Which excitation classes a density-matrix bound needs: the peroxynitrite ion (OONO⁻), (6e, 6o)

The model geometry is planar Cs, with these bond lengths in Å: O1–O2 1.35; N–O2 1.33; N–O3 1.21. Angles: O1–O2–N 118°, O3–N–O2 116°. Dihedral: O1–O2–N–O3 0°. H is the Coulomb Hamiltonian of 6 electrons in the 6 natural orbitals of a ¹A′ CASSCF/STO-3G solution, with 13 inner orbitals (11 a′, 2 a″) kept full. This finite model is defined by its integrals in double precision, and its lower bounds say nothing about the continuum.

Orbitals (Cs labels; main atomic weights):
1 (a′): σ(N–O3); O3 2p 41%, N 2p 37%
2 (a′): σ(O1–O2); O2 2p 41%, O1 2p 31%
3 (a″): π(N–O3); O3 2p 62%, N 2p 30%
4 (a″): π*(N–O); N 2p 49%, O3 2p 38%
5 (a′): σ*(O1–O2); O1 2p 60%, O2 2p 24%
6 (a′): σ*(N–O3); N 2p 38%, O3 2p 34%

The determinant Φ with occupations |222000⟩ lies at −274.9416 hartree. E is H's lowest singlet eigenvalue, in millihartree (mEh) from there, and −E will be called the correlation energy. If operators are sorted by whether each index is filled or empty in Φ, which classes tighten the lower bound?

Energy bounds are rounded outwards (lower ones down, upper ones up). The gaps and percentages that follow come from the printed numbers.

⟨H⟩ is linear in the one- and two-electron density matrices (the moments), so its minimum under conditions that every state obeys is a lower bound, here certified in interval arithmetic. The minimizing moments are called the optimum. With annihilators a, occupations n = a†a and their total N, ⟨B†B⟩ ≥ 0 for any linear combination B of monomials aa (D), a†a† (Q) or a†a (G). For aaa (T1) or a†aa (T2), the three-electron terms cancel in ⟨B†B + BB†⟩ ≥ 0. The moments are spin-invariant, and obey the sum rules ⟨X(N − 6)⟩ = ⟨XS_z⟩ = 0 for X = 1 or a†a.

Full CI (95 ¹A′ functions) gives a state Ψ with the leading weights |222000⟩ 0.921, |220200⟩ 0.043, |121101⟩ 0.0098, |202020⟩ 0.0092, |211101⟩ 0.0040, |112020⟩ 0.0036 and occupations 1.975, 1.969, 1.894, 0.106, 0.030, 0.026. Ψ proves E ≤ −115.4926 and is numerically exact, so a lower bound's gap to that is its own slack. DQG gives E ≥ −119.32 in 0.05 s, a gap of 3.8274 mEh, or 3.3% of the correlation energy.

Write o for an annihilator on the filled orbitals 1, 2 and 3, and v for one on the empty 4, 5 and 6. The column Φ has ⟨B†B⟩, or ⟨B†B + BB†⟩, in Φ for a monomial B on distinct spin orbitals. Moments are uncertified. Barring one class of monomials from the B of DQG gives:
class | monomials | Φ | E ≥ without it | factor on the gap
oo (D) | C(6,2) = 15 | 1 | −121.45 | ×1.56
ov (D) | 6×6 = 36 | 0 | −119.89 | ×1.15
vv (D) | C(6,2) = 15 | 0 | −121.58 | ×1.59
o†o† (Q) | C(6,2) = 15 | 0 | −120.81 | ×1.39
o†v† (Q) | 6×6 = 36 | 0 | −119.96 | ×1.17
v†v† (Q) | C(6,2) = 15 | 1 | −120.71 | ×1.36
o†o (G) | 6×6 = 36 | 0 | −148.9 | ×8.73
o†v (G) | 6×6 = 36 | 0 | −390 | ×71.7
v†o (G) | 6×6 = 36 | 1 | −389 | ×71.5
v†v (G) | 6×6 = 36 | 0 | −134.24 | ×4.90

Without vv, the optimum violates D, for example on orbitals 3 [π(N–O3)], 4 [π*(N–O)] and 6 [σ*(N–O3)]. Take B₁ = a₃↓a₃↑, B₂ = a₄↓a₄↑ and B₃ = a₆↓a₆↑.
rounded mean of | Ψ | optimum
B₁†B₁ = n₃↑n₃↓ | 0.939 | 0.939
B₂†B₂ = n₄↑n₄↓ | 0.046 | 0.049
B₃†B₃ = n₆↑n₆↓ | 0.006 | 0.007
B₁†B₂ = a†₃↑a†₃↓a₄↓a₄↑ | −0.205 | −0.215
B₁†B₃ = a†₃↑a†₃↓a₆↓a₆↑ | −0.016 | −0.050
B₂†B₃ = a†₄↑a†₄↓a₆↓a₆↑ | 0.004 | −0.001
For B = B₁ + 3B₂ + 3B₃, the last column gives ⟨B†B⟩ = 0.939 + 9×0.049 + 9×0.007 − 6×0.215 − 6×0.050 − 18×0.001 = −0.165, against 0.153 in Ψ.

Without o†o†, the optimum violates Q, for example on orbitals 2 [σ(O1–O2)], 3 [π(N–O3)] and 4 [π*(N–O)]. Take B₁ = a†₂↑a†₂↓ and B₂ = a†₃↑a†₄↓.
rounded mean of | Ψ | optimum
B₁†B₁ = (1−n₂↑)(1−n₂↓) = 1 − n₂↑ − n₂↓ + n₂↑n₂↓ | 0.0106 | 0.0105
B₂†B₂ = (1−n₃↑)(1−n₄↓) = 1 − n₃↑ − n₄↓ + n₃↑n₄↓ | 0.0073 | 0.0057
B₁†B₂ = a₂↓a₂↑a†₃↑a†₄↓ = a†₃↑a†₄↓a₂↓a₂↑ | 0.0000 | −0.0121
In the last column the cross term's size exceeds the Cauchy–Schwarz limit √(0.0105×0.0057) = 0.0077. For B = B₁ + B₂, ⟨B†B⟩ = 0.0105 + 0.0057 − 2×0.0121 = −0.0080, against 0.0179 in Ψ.

Without o†v, the optimum violates G, for example on orbitals 1 [σ(N–O3)], 3 [π(N–O3)], 4 [π*(N–O)] and 6 [σ*(N–O3)]. Take B₁ = a†₄↑a₃↑, B₂ = a†₃↓a₄↓ and B₃ = a†₁↑a₆↑.
rounded mean of | Ψ | optimum
B₁†B₁ = n₃↑(1−n₄↑) = n₃↑ − n₃↑n₄↑ | 0.946 | 0.911
B₂†B₂ = (1−n₃↓)n₄↓ = n₄↓ − n₃↓n₄↓ | 0.053 | 0.089
B₃†B₃ = (1−n₁↑)n₆↑ = n₆↑ − n₁↑n₆↑ | 0.009 | 0.081
B₁†B₂ = a†₃↑a₄↑a†₃↓a₄↓ = a†₃↑a†₃↓a₄↓a₄↑ | −0.205 | −0.280
B₁†B₃ = a†₃↑a₄↑a†₁↑a₆↑ = −a†₁↑a†₃↑a₆↑a₄↑ | 0.039 | 0.231
B₂†B₃ = a†₄↓a₃↓a†₁↑a₆↑ = −a†₁↑a†₄↓a₆↑a₃↓ | −0.011 | −0.001
For B = B₁ + 2B₂ − 2B₃, the last column gives ⟨B†B⟩ = 0.911 + 4×0.089 + 4×0.081 − 4×0.280 − 4×0.231 + 8×0.001 = −0.445, against 0.306 in Ψ.

Now add one three-index class to DQG. An eigenvalue is the least value of a condition's mean square over B with coefficients of norm 1, here at the DQG optimum (– if above −10⁻⁵).
class | monomials | Φ | eigenvalue | E ≥ | gap closed
ooo (T1) | C(6,3) = 20 | 1 | – | −119.32 | 0%
oov (T1) | C(6,2)×6 = 90 | 0 | −0.0030 | −117.94 | 36%
ovv (T1) | 6×C(6,2) = 90 | 0 | −0.0034 | −118.08 | 32%
vvv (T1) | C(6,3) = 20 | 1 | – | −119.32 | 0%
o†oo (T2) | 6×C(6,2) = 90 | 0 | −0.00056 | −119.32 | 0%
o†ov (T2) | 6×6×6 = 216 | 0 | −0.0036 | −118.10 | 32%
o†vv (T2) | 6×C(6,2) = 90 | 1 | – | −119.32 | 0%
v†oo (T2) | 6×C(6,2) = 90 | 1 | – | −119.32 | 0%
v†ov (T2) | 6×6×6 = 216 | 0 | −0.0034 | −117.62 | 44%
v†vv (T2) | 6×C(6,2) = 90 | 0 | −0.00059 | −119.32 | 0%

Within v†ov, the DQG optimum violates T2, for example on orbitals 1 [σ(N–O3)], 2 [σ(O1–O2)], 4 [π*(N–O)] and 6 [σ*(N–O3)]. Take B₁ = a†₄↓a₆↑a₂↑ and B₂ = a†₄↓a₆↑a₁↑ (braces are anticommutators).
rounded mean of | Ψ | DQG
{B₁†, B₁} = n₂↑(1−n₄↓)n₆↑ + (1−n₂↑)n₄↓(1−n₆↑) = n₄↓ − n₂↑n₄↓ + n₂↑n₆↑ − n₄↓n₆↑ | 0.0059 | 0.0087
{B₂†, B₂} = n₁↑(1−n₄↓)n₆↑ + (1−n₁↑)n₄↓(1−n₆↑) | 0.0027 | 0.0028
{B₁†, B₂} = [(1−n₄↓)n₆↑ − n₄↓(1−n₆↑)]a†₂↑a₁↑ = −(n₄↓ − n₆↑)a†₂↑a₁↑ | 0.0032 | 0.0057
In the last column the cross term's size exceeds the Cauchy–Schwarz limit √(0.0087×0.0028) = 0.0049. For B = B₁ − 2B₂, ⟨B†B + BB†⟩ = 0.0087 + 4×0.0028 − 4×0.0057 = −0.0029, against 0.0039 in Ψ. Alone, this 2×2 block gives E ≥ −119.29, closing 0.8% of the gap.

Two classes in the same B also bring their cross terms. The best six of the 21 pairs within T1 or T2:
pair | their separate shares | E ≥ | gap closed
o†vv with v†ov | 0% and 44% | −117.171 | 56%
o†ov with v†ov | 32% and 44% | −117.265 | 54%
o†oo with v†ov | 0% and 44% | −117.305 | 53%
o†ov with v†vv | 32% and 0% | −117.321 | 52%
ovv with ooo | 32% and 0% | −117.52 | 47%
oov with vvv | 36% and 0% | −117.53 | 47%

Across o†vv and v†ov, the DQG optimum violates T2, for example on orbitals 3 [π(N–O3)], 4 [π*(N–O)] and 5 [σ*(O1–O2)]. Take B₁ = a†₃↓a₅↑a₄↑, B₂ = a†₄↓a₅↑a₃↑ and B₃ = a†₅↓a₄↑a₃↑.
rounded mean of | Ψ | DQG
{B₁†, B₁} = (1−n₃↓)n₄↑n₅↑ + n₃↓(1−n₄↑)(1−n₅↑) = n₃↓ − n₃↓n₄↑ − n₃↓n₅↑ + n₄↑n₅↑ | 0.9267 | 0.9314
{B₂†, B₂} = n₃↑(1−n₄↓)n₅↑ + (1−n₃↑)n₄↓(1−n₅↑) | 0.0587 | 0.0563
{B₃†, B₃} = n₃↑n₄↑(1−n₅↓) + (1−n₃↑)(1−n₄↑)n₅↓ | 0.0005 | 0.0001
{B₁†, B₂} = −[n₅↑ + (1−n₅↑)]a†₄↑a†₄↓a₃↓a₃↑ = −a†₄↑a†₄↓a₃↓a₃↑ | 0.2050 | 0.2120
{B₁†, B₃} = [n₄↑ + (1−n₄↑)]a†₅↑a†₅↓a₃↓a₃↑ = a†₅↑a†₅↓a₃↓a₃↑ | −0.0010 | −0.0072
{B₂†, B₃} = −[n₃↑ + (1−n₃↑)]a†₅↑a†₅↓a₄↓a₄↑ = −a†₅↑a†₅↓a₄↓a₄↑ | −0.0006 | −0.0049
For B = B₁ − 4B₂ − 10B₃, the last column gives ⟨B†B + BB†⟩ = 0.9314 + 16×0.0563 + 100×0.0001 − 8×0.2120 + 20×0.0072 − 80×0.0049 = −0.1018, against 0.2479 in Ψ. Alone, this 3×3 block gains next to nothing.

Across o†ov and v†ov, the DQG optimum violates T2, for example on orbitals 1 [σ(N–O3)], 2 [σ(O1–O2)], 3 [π(N–O3)] and 5 [σ*(O1–O2)]. Take B₁ = a†₃↓a₅↑a₁↑, B₂ = a†₃↓a₅↑a₂↑ and B₃ = a†₅↓a₅↑a₃↑.
rounded mean of | Ψ | DQG
{B₁†, B₁} = n₁↑(1−n₃↓)n₅↑ + (1−n₁↑)n₃↓(1−n₅↑) = n₃↓ − n₁↑n₃↓ + n₁↑n₅↑ − n₃↓n₅↑ | 0.00570 | 0.00783
{B₂†, B₂} = n₂↑(1−n₃↓)n₅↑ + (1−n₂↑)n₃↓(1−n₅↑) | 0.00236 | 0.00269
{B₃†, B₃} = n₃↑n₅↑(1−n₅↓) + (1−n₃↑)(1−n₅↑)n₅↓ | 0.00102 | 0.00107
{B₁†, B₂} = [(1−n₃↓)n₅↑ − n₃↓(1−n₅↑)]a†₁↑a₂↑ = −(n₃↓ − n₅↑)a†₁↑a₂↑ | −0.00333 | −0.00469
{B₁†, B₃} = −[n₅↑ + (1−n₅↑)]a†₁↑a†₅↓a₃↓a₃↑ = −a†₁↑a†₅↓a₃↓a₃↑ | −0.00002 | −0.00065
{B₂†, B₃} = −[n₅↑ + (1−n₅↑)]a†₂↑a†₅↓a₃↓a₃↑ = −a†₂↑a†₅↓a₃↓a₃↑ | 0.00000 | −0.00050
For B = B₁ + 2B₂ + B₃, the last column gives ⟨B†B + BB†⟩ = 0.00783 + 4×0.00269 + 0.00107 − 4×0.00469 − 2×0.00065 − 4×0.00050 = −0.00240, against 0.00280 in Ψ. Alone, this 3×3 block gains next to nothing.

From the best pair, classes are added according to the eigenvalue that they expose at the last optimum.
added | eigenvalue | spin-adapted operators | E ≥ | gap over −E | DQG gap closed | seconds
o†vv, v†ov | −0.0057 | 117 | −117.171 | 1.5% | 56% | 0.08
o†ov | −0.0021 | 198 | −116.787 | 1.1% | 66% | 0.2
o†oo | −0.00082 | 234 | −116.053 | 0.49% | 85% | 0.2
v†oo | −0.00082 | 270 | −115.731 | 0.21% | 94% | 0.3
v†vv | −0.00015 | 306 | −115.6273 | 0.12% | 96% | 0.3
ooo, oov, ovv, vvv | not calculated | 396 | −115.6244 | 0.11% | 97% | 0.4

With 30% of the operators, o†vv and v†ov bring 58% of what all of T1 and T2 bring.